How a Zeeman field on C6 polarizes the rest of FCHCHCHCHCHO

C₅H₅FO is the planar all-trans zigzag F–CH–CH–CH–CH–CH–O, numbered 1 to 7 in that order. Its chain bonds lie in the yz plane at ±30° to +y, with the even atoms towards +z, and all its angles are 120°. It has F1–C2 = 1.33, C2–C3 = 1.35, C3–C4 = 1.45, C4–C5 = 1.36, C5–C6 = 1.47, C6–O7 = 1.22 and C–H = 1.09 Å. Ĥ is the Coulomb Hamiltonian of 8 π electrons (44 more are frozen) in 7 orbitals: π₁² π₂² π₃² π₄² of Hartree–Fock (RHF) in cc-pVDZ, and the 3 virtual π combinations closest to the STO-3G space. Its rounded integrals define a finite-basis problem, not the continuum one. Energies are in Eh, with totals counted from E(RHF) = −366.521 Eh. The Fock levels are π₁ −0.710 (87% on F1), π₂ −0.535 (45% on O7), π₃ −0.461 (32% on C3), π₄ −0.337 (31% on C5), π₅ 0.135 (25% on C4), π₆ 0.276 (30% on C6) and π₇ 0.378. Percentages are uncertified weights of orbitals on atoms and, below, of vectors in excitations i → a of the RHF determinant (only the largest are listed).

ψ is the lowest of 490 ¹A′ states (in Cs), with energy E₀. Let O_b be the π spin S_z on atom b, in Löwdin-orthogonalized projections of the valence STO-3G functions. Adding −εO_a to Ĥ, where a is C6, changes ⟨O_b⟩ by εR_b to first order. Bound R_b, first when b is C2. Bounds are rounded outwards. Widths are taken from the printed bounds; other table entries, intermediate steps and diagnostics use unrounded values.

As an exception, the self-response's ratio to the uncoupled one comes from the printed numbers. Its range is rounded outwards.

R_b = 2⟨f|K⁻¹|g⟩, where K = Ĥ − E₀, and f and g are O_aψ and O_bψ, both triplets. An untimed diagonalization, then verified, supplies ψ and the gap in K ⪰ Δ for each symmetry in which f has a part:
symmetry | states | lowest state | Δ | f consists of | ‖f‖ | ‖g‖ | ⟨f, g⟩
³A′ | 588 | 74% π₄ → π₅ | 0.155 | 39% π₂ → π₆ and 22% π₂ → π₇ | 0.3958 | 0.4091 | 0.0018

For any x and y, with residuals r = f − Kx and s = g − Ky, J = ⟨f, y⟩ + ⟨x, s⟩ is off by ⟨r|K⁻¹|s⟩. As ‖2K⁻¹ − 1/Δ‖ ≤ 1/Δ, R_b lies in 2J + (⟨r, s⟩ ± ‖r‖‖s‖)/Δ (Barnsley–Robinson). With x = y = 0 this is (0.001809 ± 0.3958×0.4091)/0.155 ≈ [−1.04, 1.06]. Taking x = f/ω, with f's mean excitation energy ω = 0.303, and y likewise, gives 0.0273 + (0.001603 ± 0.1533×0.2461)/0.155 ≈ [−0.21, 0.29]. Later rows make J stationary in larger spaces: the span of O_cψ over all atoms c, or excitations of the determinant. Widths are relative to the uncertified R_b = 0.0572.
x and y | dimension | ms | 2J | centre shift | ± | R_b | relative width | R_a
x = y = 0 | 0 | 3 | 0 | 0.012 | 1.045 | [−1.04, 1.06] | 3670% | [0.00, 2.03]
x ∝ f, y ∝ g | 1 | 4 | 0.027 | 0.01 | 0.243 | [−0.21, 0.29] | 874% | [1.03, 1.34]
span of all O_cψ | 6 | 4 | 0.0578 | −0.0012 | 0.0263 | [0.030, 0.083] | 93% | [1.130, 1.193]
singles | 12 | 7 | 0.03 | 0.056 | 0.913 | [−0.83, 1.00] | 3200% | [0.86, 2.34]
up to doubles | 96 | 7 | 0.027 | 0.062 | 0.901 | [−0.82, 0.99] | 3160% | [0.88, 2.33]
up to triples | 312 | 9 | 0.056 | 0.006 | 0.075 | [−0.02, 0.14] | 280% | [1.13, 1.25]
up to quadruples | 510 | 17 | 0.056 | 0.006 | 0.056 | [0.00, 0.12] | 210% | [1.137, 1.226]
up to quintuples | 582 | 20 | 0.057223 | 0.0000014 | 0.0000116 | [0.057212, 0.057237] | 0.044% | [1.145198, 1.145202]

The 6 vectors made from the correlated ψ give an interval 34 times narrower than the 96 excitations of the determinant.

For all atoms, beside the uncertified sum over uncoupled RHF orbitals:
b | bonds from C6 | ⟨f, g⟩ | uncoupled | x ∝ f, y ∝ g | span of all O_cψ | up to quintuples | first of all the trial spaces to fix the sign
C6 | 0 | 0.1567 | 0.297 | [1.03, 1.34] | [1.130, 1.193] | [1.145198, 1.145202] | x ∝ f, y ∝ g
C5 | 1 | −0.0181 | −0.020 | [−0.39, 0.03] | [−0.184, −0.116] | [−0.148497, −0.148490] | span of all O_cψ
O7 | 1 | −0.1450 | −0.263 | [−1.30, −1.09] | [−1.216, −1.161] | [−1.176223, −1.176219] | x ∝ f, y ∝ g
C4 | 2 | 0.0057 | −0.009 | [−0.07, 0.34] | [0.115, 0.186] | [0.152261, 0.152269] | span of all O_cψ
C3 | 3 | −0.0012 | −0.001 | [−0.21, 0.17] | [−0.061, −0.007] | [−0.034317, −0.034305] | span of all O_cψ
C2 | 4 | 0.0018 | −0.004 | [−0.21, 0.29] | [0.030, 0.083] | [0.057212, 0.057237] | span of all O_cψ
F1 | 5 | 0.0001 | −0.0005 | [−0.022, 0.027] | [−0.001, 0.010] | [0.004329, 0.004342] | up to quintuples

Alternation of the sign with the number of bonds provably fails at F1. The uncoupled estimate has the wrong sign at C4 and C2. By the best bounds on R_a, the self-response is 3.85 to 3.86 times the uncoupled one.